Ising model on the bcc lattice, with J₁, J₂, W and h

The infinite bcc lattice consists of the integer points (x, y, z) with all three coordinates even or all odd, with metric R² = x² + y² + z². Each site has a spin σ = ±1, and H = Σ J σᵢσⱼ + Σ W σᵢσⱼσₖ − Σ h σᵢ, counting each pair once, with couplings labelled by symmetry class. W acts on every image of the triangle (0,0,0), (2,0,0), (1,1,1) (12 per site).

class | R² | example | pairs per site
1 | 3 | (0,0,0) to (1,1,1) | 4
2 | 4 | (0,0,0) to (2,0,0) | 3

Bound the ground-state energy per site, E₀, for (J₁, J₂, W, h) = (10, 8, 2, 13), (4, 2, 2, 1), (4, 2, −1, 2), (−3, 1, 1, 1) and (−4, 2, −2, 5).

With spatial averages M = ⟨σ⟩, C = ⟨σᵢσⱼ⟩ and T = ⟨σᵢσⱼσₖ⟩, the energy per site is E = 4J₁C₁ + 3J₂C₂ + 12WT − hM. An inequality that holds in every state of a small cluster can be averaged over all the cluster's symmetry images. That makes it a linear constraint on these moments in any configuration, periodic or not. Below, a, b, c, … are the values on a cluster's sites, in order, and brackets give the classes of their pairs. Each step adds a constraint that the last optimum violates, and minimizes E again. The steps were picked from a wider search, with the final certificate known.

For (10, 8, 2, 13), E = −13M + 40C₁ + 24C₂ + 24T. Term by term, E ≥ −101 at the moments (M, C₁, C₂, T) = (1, −1, −1, −1).
On the pair a (0,0,0), b (2,0,0) [in class 2], L₁ = ⟨(1−a)(1−b)⟩ = 1 − 2M + C₂ ≥ 0. It was −2 at the last optimum; now linear programming gives E ≥ −88 at (0, −1, −1, −1).
On the triangle a (0,0,0), b (2,0,0), c (1,1,1) [ac, bc in class 1; ab in 2], ⟨(a+b+c)²⟩ = 3 + 4C₁ + 2C₂ ≥ 1, as the sum is odd, so L₂ = 1 + 2C₁ + C₂ ≥ 0. It was −2; now E ≥ −53 at (1, −1, 1, −1).
On (0,0,0), (1,1,1) [in class 1], L₃ = ⟨(1−a)(1−b)⟩ = 1 − 2M + C₁ ≥ 0. It was −2; now E ≥ −149/3 at (1/3, −1/3, −1/3, −1).
On the tetrahedron a (0,0,0), b (2,0,0), c (1,−1,1), d (1,1,1) [ac, ad, bc, bd in 1; ab, cd in 2], ⟨(a+b+c+d−1)²⟩ = 5 − 8M + 8C₁ + 4C₂ ≥ 1, so L₄ = 1 − 2M + 2C₁ + C₂ ≥ 0. It was −2/3; now E ≥ −48 at (0, 0, −1, −1).
On (0,0,0), (2,0,0), (1,1,1) [ac, bc in 1; ab in 2; abc in T], L₅ = ⟨(1+a)(1+b)(1+c)⟩ = 1 + 3M + 2C₁ + C₂ + T ≥ 0. It was −1; now E ≥ −41 at (1/5, 0, −3/5, −1).
On the sites of L₅, L₆ = ⟨(1−a)(1−b)(1+c)⟩ = 1 − M − 2C₁ + C₂ + T ≥ 0. It was −4/5; now E ≥ −197/5 at (1/5, −1/5, −1/5, −1).
On the tetrahedron a (0,0,0), b (2,0,0), c (1,−1,1), d (1,1,1), add these lines, whose means follow the arrows:
  a + b + c + d → 4M
  2(ac + ad + bc + bd) → 8C₁
  2(ab + cd) → 4C₂
  3(abc + abd + acd + bcd) → 12T
Over 2⁴ states the least sum is −4, so L₇ = 1 + M + 2C₁ + C₂ + 3T ≥ 0. It was −12/5; now E ≥ −24 at (0, 0, −1, 0).
The certificate is E + 24 = (23/2)L₄ + (3/4)L₅ + (31/4)L₇ + 4(1 + C₂), in which no term is negative. From above, a search of periodic cells suggests σ = −1 only where x + y + z ≡ 0, 1 mod 4 (4-site cell, B32 order). Per cell 8 of 16 and 12 of 12 pairs are antiparallel, which matches the optimum, so E₀ = −24.
Relative to the ordering energy (a uniformly random configuration’s energy minus this one’s), 24, the gap went 321%, 267%, 121%, 107%, 100%, 71%, 64%, 0, and dropping one constraint reopens it to 18% (L₄) or 64% (L₇). Dropping just L₅ costs nothing. As C₁ = (1/3)L₄ + (1/4)L₅ − (1/12)L₇ − (1/2)(1 + C₂), any configuration within ε of E₀ has −(1/8)ε ≤ C₁ ≤ (1/3)ε.

For (4, 2, 2, 1), E = −M + 16C₁ + 6C₂ + 24T. With L₁ to L₇, E ≥ −77/5 at (3/5, 1/5, 1, −1).
On (0,0,0), (2,0,0), (1,1,1) [ab in class 2; abc in T], ⟨(1−a)(1+b)(1−c) + (1+a)(1−b)(1−c)⟩ = 2 − 2M − 2C₂ + 2T, so L₈ = 1 − M − C₂ + T ≥ 0. It was −8/5; now E ≥ −25/2 at (1/2, 0, 0, −1/2).
The certificate is E + 25/2 = (23/12)L₄ + (5/8)L₆ + (161/24)L₇ + (13/4)L₈. Take σ = −1 only where x + y + z ≡ 0 mod 4 (4-site cell, D0₃ order). Per cell 8 of 16 and 6 of 12 pairs are antiparallel, which matches the optimum, so E₀ = −25/2.
Relative to the ordering energy, 25/2, the gap went 23%, 0, and dropping one constraint reopens it to 129% (L₇) or 23% (L₈). Dropping just L₄ or L₆ costs nothing. The simpler choice of σ = −1 only where x ≡ 0 mod 2 (2-site cell, B2 order) has moments (0, −1, 1, 0), so the certificate's nonzero term is L₆ = 4, and it lies (5/8)·4 = 5/2 above the lower bound.

For (4, 2, −1, 2), E = −2M + 16C₁ + 6C₂ − 12T. With L₁ to L₈, E ≥ −22 at (0, −1, 1, 1).
On the sites of L₈, ⟨(1−a)(1+b)(1+c) + (1+a)(1−b)(1+c)⟩ = 2 + 2M − 2C₂ − 2T, so L₉ = 1 + M − C₂ − T ≥ 0. It was −1; now E ≥ −20 at (0, −1/2, 0, 1).
On the sites of L₅, L₁₀ = ⟨(1−a)(1−b)(1−c)⟩ = 1 − 3M + 2C₁ + C₂ − T ≥ 0. It was −1; now E ≥ −56/3 at (−1/3, −1/3, −1/3, 1).
On the sites of L₄, ⟨(a+b+c+d+1)²⟩ = 5 + 8M + 8C₁ + 4C₂ ≥ 1, so L₁₁ = 1 + 2M + 2C₁ + C₂ ≥ 0. It was −2/3; now E ≥ −16 at (−1/5, −1/5, −1/5, 1).
On the sites of L₇, add:
  −(a + b + c + d) → −4M
  2(ac + ad + bc + bd) → 8C₁
  2(ab + cd) → 4C₂
  −3(abc + abd + acd + bcd) → −12T
Over 2⁴ states the least sum is −4, so L₁₂ = 1 − M + 2C₁ + C₂ − 3T ≥ 0. It was −12/5; now E ≥ −10 at (0, −1, 1, 0).
The certificate is E + 10 = 2L₉ + (5/2)L₁₀ + 3L₁₁ + (5/2)L₁₂. Take σ = −1 only where x ≡ 0 mod 2 (2-site cell, B2 order). Per cell 8 of 8 and 0 of 6 pairs are antiparallel, which matches the optimum, so E₀ = −10.
Relative to the ordering energy, 10, the gap went 120%, 100%, 87%, 60%, 0, and dropping one constraint reopens it to 60% (L₁₂). Dropping just L₉, L₁₀ or L₁₁ costs nothing. The simpler choice of σ = +1 everywhere has moments (1, 1, 1, 1), so the certificate's nonzero term is L₁₁ = 6, and it lies 3·6 = 18 above the lower bound.

For (−3, 1, 1, 1), E = −M − 12C₁ + 3C₂ + 12T. With L₁ to L₁₂, E ≥ −20 at (−1, 1, 1, −1).
The certificate is E + 20 = 3L₆ + 2(1 + M) + 6(1 − C₁) + 9(1 + T). Take σ = −1 everywhere. Per cell 0 of 4 and 0 of 3 pairs are antiparallel, which matches the optimum, so E₀ = −20.
Relative to the ordering energy, 20, dropping one constraint reopens the gap to 27% (L₆). For general couplings the multipliers are 3J₂ on L₆, 3J₂ − h on (1 + M), −4J₁ − 6J₂ on (1 − C₁) and 12W − 3J₂ on (1 + T). Varying h alone, the proof holds for h ≤ 3.

For (−4, 2, −2, 5), E = −5M − 16C₁ + 6C₂ − 24T. With L₁ to L₁₂, E ≥ −41 at (−1, 1, −1, 1).
On the sites of L₂, (a+b−c)² ≥ 1 gives L₁₃ = 1 − 2C₁ + C₂ ≥ 0. It was −2; now E ≥ −39 at (1, 1, 1, 1).
The certificate is E + 39 = (5/2)L₁ + (7/2)L₁₃ + 9(1 − C₁) + 24(1 − T). Take σ = +1 everywhere. Per cell 0 of 4 and 0 of 3 pairs are antiparallel, which matches the optimum, so E₀ = −39.
Relative to the ordering energy, 39, the gap went 5.1%, 0, and dropping one constraint reopens it to 5.1% (L₁₃). Dropping just L₁ costs nothing. For general couplings the multipliers are h/2 on L₁, (6J₂ − h)/2 on L₁₃, h − 4J₁ − 6J₂ on (1 − C₁) and −12W on (1 − T). Varying h alone, the proof holds for 0 ≤ h ≤ 12.

The searches whose results were kept took 2 s.